A particle in a convex heptagon

The vertices are A(1, 0), B(8, 1), C(5, 4), D(4, 4), E(1, 3), F(0, 2) and G(0, 1). Bound the lowest eigenvalue λ of the continuum −∇² with hard walls.

Bounds are rounded outwards (lower ones down, upper ones up), and mean energies are rounded up. Gaps and errors come from the printed bounds.

Each side has a linear function d that vanishes on it, and a point's distance from it is d/|∇d|.

side | function | length | value at (3, 2) | length/distance
AB | d₁ = 7y + 1 − x | 5√2 | 12 | 25/6
BC | d₂ = 9 − x − y | 3√2 | 4 | 3/2
CD | d₃ = 4 − y | 1 | 2 | 1/2
DE | d₄ = x + 8 − 3y | √10 | 5 | 2
EF | d₅ = x + 2 − y | √2 | 3 | 2/3
FG | d₆ = x | 1 | 3 | 1/3
GA | d₇ = x + y − 1 | √2 | 4 | 1/2

The area is S = 20.5, the perimeter P = 19.304, and the last column adds up to Q = 9.6667. As d₁ + d₂ + 2d₄ = 26, the inradius is R ≤ 26/(5√2 + √2 + 2√10) ≤ 1.756. With j = 2.4048255… the first zero of J₀, the classical inequalities for convex regions give:

name | inequality | bound
Hersch | λ ≥ (π/2R)² | 0.8001
Makai | λ ≥ (πP/4S)² | 0.5469
Faber–Krahn | λ ≥ πj²/S | 0.8862
Pólya–Szegő | λ ≤ j²Q/2S | 1.364
Pólya | λ ≤ (πP/2S)² | 2.188

Next, |∇ψ|² = (1/10)(∂xψ − 3∂yψ)² + (1/10)(3∂xψ + ∂yψ)². The longest chords in these directions are (25/22)×(1, −3) (between D and (113/22, 13/22)) and 2×(3, 1) (between G and (6, 3)). On a chord t×v, the squared derivative along v costs at least π²/t², so λ ≥ π²(242/3125 + 1/40) ≥ 1.011.

Barta's bound is the infimum of −∇²φ/φ for a positive φ. With φ = d₁^0.9 d₂^0.8 d₄^0.7 d₆^0.8 d₇^0.2 that ratio is

4.5/d₁² + 0.32/d₂² + 2.1/d₄² + 0.16/d₆² + 0.32/d₇² + 8.64/(d₁d₂) + 27.72/(d₁d₄) + 1.44/(d₁d₆) − 2.16/(d₁d₇) − 2.24/(d₂d₄) + 1.28/(d₂d₆) + 0.64/(d₂d₇) − 1.12/(d₄d₆) + 0.56/(d₄d₇) − 0.32/(d₆d₇).

Exact Bernstein coefficients on 20 triangles show it to be at least 0.759. At (3.4, 2.3), where d = (13.7, 3.3, 1.7, 4.5, 3.1, 3.4, 4.7), it is 0.7613. This bound is below Faber–Krahn's.

Crouzeix–Raviart elements prove λ₂ ≥ 1.98, so Temple's bound is mean − variance/(1.98 − mean). The trial states are d₁d₂d₃d₄d₅d₆d₇ times a polynomial. The mean energy and variance below belong to the polynomial that is best for Temple, and Rayleigh's upper bound has its own.

degree | terms | mean | variance | Temple | Rayleigh | gap/Rayleigh | time
0 | 1 | 2.525 | 8.97 | no bound | 2.525 | – | 10 ms
1 | 3 | 1.609 | 1.09 | no bound | 1.543 | – | 10 ms
2 | 6 | 1.389 | 0.661 | 0.270 | 1.328 | 80% | 10 ms
4 | 15 | 1.320 | 0.5724 | 0.452 | 1.218 | 63% | 20 ms
6 | 28 | 1.285 | 0.494 | 0.574 | 1.190 | 52% | 40 ms
8 | 45 | 1.2494 | 0.3934 | 0.710 | 1.1806 | 40% | 60 ms

Lehmann–Goerisch with 976 quintic finite-element functions gives 1.175453 ≤ λ ≤ 1.175456. Measured from the latter, Temple's error at degree 8 is about 90 times Rayleigh's. At D, with 161.6°, ψ grows as r^1.11, but these polynomials as r².